Stability against breakup of a biexciton with hole masses 1.5 and 1 and electron mass 5 in a plane

Four point charges move in a continuous plane, with H = Σ pᵢ²/2mᵢ + Σᵢ<ⱼ qᵢqⱼ/rᵢⱼ and ħ = 1. Particles 1 to 4 have charges −1, −1, +1, +1 and masses 5, 5, 1.5, 1. E is the bottom of the spectrum, at zero total momentum, with identical particles symmetric in space. Labels such as 13 name groups of particles. Is there a bound state, and by how much?

All bounds are rounded outwards (lower ones down, upper ones up), with T and the required −V rounded up. Percentages come from the printed numbers and, except the first trial function's, are rounded down.

By the HVZ theorem the continuum starts at the lowest breakup into two fragments. A trial energy proves binding only against lower bounds on those. A fragment with no attraction counts as 0, and a pair with attraction −g/r and ν = 1/mᵢ + 1/mⱼ has −2g²/ν. Triples are bounded below by a verified local energy (Barta) or by their pairs. Upper bounds come from Gaussians or from their own breakups. Rounded outwards:
13, 23: g = 1, ν = 13/15, energy [−2.3077, −2.3076]
14, 24: g = 1, ν = 1.2, energy [−1.6667, −1.6666]
123: [−2.6887, −2.6730], at least 15% below its pair 13
124: [−1.9795, −1.9627], at least 17% below its pair 14
134, 234: [−2.3547, −2.3401], at least 1.4% below its pair 13

The breakups, up to symmetry, are:
fragments | their charges | energy
13 + 24 | 0, 0 | [−3.9744, −3.9742]
123 + 4 | −1, +1 | [−2.6887, −2.6730]
134 + 2 | +1, −1 | [−2.3547, −2.3401]
124 + 3 | −1, +1 | [−1.9795, −1.9627]
12 + 34 | −2, +2 | 0
The lowest is 13 + 24.

A first trial function is exp(−Σ aᵢⱼrᵢⱼ²), with a₁₃ = a₂₃ = 0.94, a₁₄ = a₂₄ = 0.44 and the rest zero. Its kinetic energy is Σaν ≈ (2 × 0.94 × 13/15 + 2 × 0.44 × 1.2) ≈ 2.69. Each ⟨1/r⟩ is √(2π/Ω), where Ω is the pair's resistance in a network of conductances aᵢⱼ: Ω₁₂ = 1.449, Ω₁₃ = Ω₂₃ = 0.8942, Ω₁₄ = Ω₂₄ = 1.499, Ω₃₄ = 1.668. The potential energy is 2.082 − 2 × 2.651 − 2 × 2.047 + 1.941 ≈ −5.37. The total, about −2.68, is 33% short of −3.9744.

Sums of such Gaussians, symmetrized and with every aᵢⱼ locally optimized as a random search adds terms, under a growing cap on their widths, give in ball arithmetic the upper bounds U. Margins are relative, and rounded down.
Gaussians | U | margin below −3.9744 | seconds
1 | −3.24 | −18.5% | 0.01
3 | −3.98 | 0.140% | 0.05
8 | −4.34 | 9.19% | 0.2
20 | −4.4433 | 11.7% | 0.8
60 | −4.4639 | 12.3% | 2.1
200 | −4.4655 | 12.3% | 9.5

U first passes −3.9744 with three Gaussians. The system is bound, by at least 0.491. A separate splitting of H into triples gives E ≥ −5.349, so the binding energy is at most 1.38.

In the last trial state (⟨1/r⟩ is rounded so as to raise the energy, and ⟨r⟩ is uncertified):
pairs | qᵢqⱼ | ⟨1/r⟩ | ⟨r⟩ | ⟨r⟩ of the pair alone
12 | +1 | 1.8684 | 0.753 | –
13, 23 | −1 | 3.5436 | 0.589 | 0.433
14, 24 | −1 | 2.7359 | 0.719 | 0.600
34 | +1 | 1.7596 | 0.897 | –
Its potential energy is thus V ≤ −8.9310, and its kinetic energy is found to be T ≤ 2.6356/m₁ + 2.6356/m₂ + 2.8616/m₃ + 1.5037/m₄. For other masses the same state, best dilated, gives E ≤ −V²/(4T). That proves binding if it's below each breakup whose fragments don't have opposite charges, since a 1/r tail binds any that do. For example:
change | T | E ≤ | those breakups ≥ | verdict
m₁ × 0.8 | 4.5975 | −4.337 | −3.908 (14 + 23) | bound
m₁ × 1.25 | 4.3603 | −4.573 | −4.087 (13 + 24) | bound
m₃ × 0.8 | 4.9427 | −4.034 | −3.603 (13 + 24) | bound
m₃ × 1.25 | 4.0842 | −4.882 | −4.394 (13 + 24) | bound
m₄ × 0.8 | 4.8416 | −4.118 | −3.688 (13 + 24) | bound
m₄ × 1.25 | 4.1650 | −4.787 | −4.308 (13 + 24) | bound
m₁ and m₂ × 0.8 | 4.7293 | −4.216 | −3.782 (13 + 24) | bound
m₁ and m₂ × 1.25 | 4.2549 | −4.686 | −4.144 (13 + 24) | bound
At the original masses it's enough that −V ≥ 8.4258 > √(4 × 4.4657 × 3.9744). The repulsions add up to at most 3.628 and can only raise thresholds, so they could all be 13% stronger.